Quantum Max Cut on a tree with 14 vertices, with weights

On 14 qubits, hᵢⱼ = (1 − SWAPᵢⱼ)/2 projects on a singlet. Bound the top eigenvalue λ of Σ w hᵢⱼ over the 13 edges:
w = 3 on 1–2, 2–3, 3–4
w = 2 on 2–12, 6–7, 8–9, 12–13, 13–14
w = 1 on 5–6, 6–14, 9–10, 10–11, 11–12

Bounds are rounded outwards (lower ones down, upper ones up). Percentages come from the printed bounds, and the share of λ that the matching achieves is rounded down.

Any state's score bounds λ from below. A maximum cut, {1,3,5,7,8,10,12,14} | {2,4,6,9,11,13}, takes every edge, and scores 24/2 as a product state. Singlets on the matching 1–2, 3–4, 6–7, 8–9, 11–12, 13–14 leave 1/4 on the other edges, and score 13 + 11/4 = 15.75.

From above, a star of d edges has Σh ≤ (d+1)/2, so the positive parts of 2⟨h⟩ − 1 form a fractional matching. Its dual, yᵢ + yⱼ ≥ w with y = 3 on {2,3}, 2 on {6,9,13} and 1 on {11} (0 elsewhere), gives λ ≤ (24 + 13)/2 = 18.5.

Squares of Hermitian operators are nonnegative, and expand by h² = h and {hᵢⱼ, hᵢₖ} = (hᵢⱼ + hᵢₖ − hⱼₖ)/2.
  (10 − 7h₁,₂ − 3h₂,₃ − 4h₂,₁₂)² = 100 − 66.5h₁,₂ − 34.5h₂,₃ − 44h₂,₁₂ − 10.5h₁,₃ − 14h₁,₁₂ − 6h₃,₁₂, weight 4
  (9 − 3h₂,₃ − 8h₃,₄)² = 81 − 33h₂,₃ − 68h₃,₄ − 12h₂,₄, weight 4
  (9 − 3(h₅,₆ + h₆,₁₄) − 7h₆,₇)² = 81 − 30(h₅,₆ + h₆,₁₄) − 56h₆,₇ − 10.5(h₅,₇ + h₇,₁₄) − 4.5h₅,₁₄, weight 3
  (6 − 5h₈,₉ − 2h₉,₁₀)² = 36 − 30h₈,₉ − 15h₉,₁₀ − 5h₈,₁₀, weight 6
  (3 − 2(h₁₀,₁₁ + h₁₁,₁₂))² = 9 − 6(h₁₀,₁₁ + h₁₁,₁₂) − 2h₁₀,₁₂, weight 15
  (3 − 2(h₁₂,₁₃ + h₁₃,₁₄))² = 9 − 6(h₁₂,₁₃ + h₁₃,₁₄) − 2h₁₂,₁₄, weight 30
The weighted sum is ≥ 0, with constant 4×100 + 4×81 + 3×81 + 6×36 + 15×9 + 30×9 = 1588. Dropping non-edges, each coefficient of −h should reach 90w:
  1–2: 4×66.5 = 266, short by 4
  2–3: 4×34.5 + 4×33 = 270
  2–12: 4×44 = 176, short by 4
  3–4: 4×68 = 272
  5–6: 3×30 = 90
  6–7: 3×56 = 168, short by 12
  6–14: 3×30 = 90
  8–9: 6×30 = 180
  9–10: 6×15 = 90
  10–11: 15×6 = 90
  11–12: 15×6 = 90
  12–13: 30×6 = 180
  13–14: 30×6 = 180
Since h ≤ 1, λ ≤ (1588 + 20)/90 < 17.8667.

Diagonalization certifies 17.2592 ≤ λ ≤ 17.2593. Measured from the lower end, the stars are 7.2% off and these squares 3.5%. At level k of a hierarchy, a semidefinite program finds the best sum of squares of degree-k polynomials in Paulis or swaps:
  Pauli level 1 (91 moments): λ ≤ 24.0001, 39% off
  swap level 1 (3094 moments, 8 s): λ ≤ 17.3488, 0.52% off
  Pauli level 2 (3094 moments, 9 s): λ ≤ 17.2787, 0.11% off

Uncertified ⟨h⟩ at swap level 1 (in brackets, the top eigenstate): 0.86 (0.88) on 1–2, 0.50 (0.49) on 2–3, 0.51 (0.47) on 2–12, 0.93 (0.93) on 3–4, 0.52 (0.52) on 5–6, 0.88 (0.90) on 6–7, 0.47 (0.42) on 6–14, 0.96 (0.96) on 8–9, 0.44 (0.42) on 9–10, 0.84 (0.85) on 10–11, 0.59 (0.55) on 11–12, 0.68 (0.66) on 12–13, 0.78 (0.80) on 13–14. The relaxation puts 4.007 on the 10 pairs within {1,2,3,4,12}, where a total spin ≥ 1/2 allows (5 − 1)(5 + 3)/8 = 4. That constraint alone gives 17.3467, closing 2% of the gap.

By the printed squares alone, the matching achieves 15.75/17.8667 ≥ 88.1% of λ.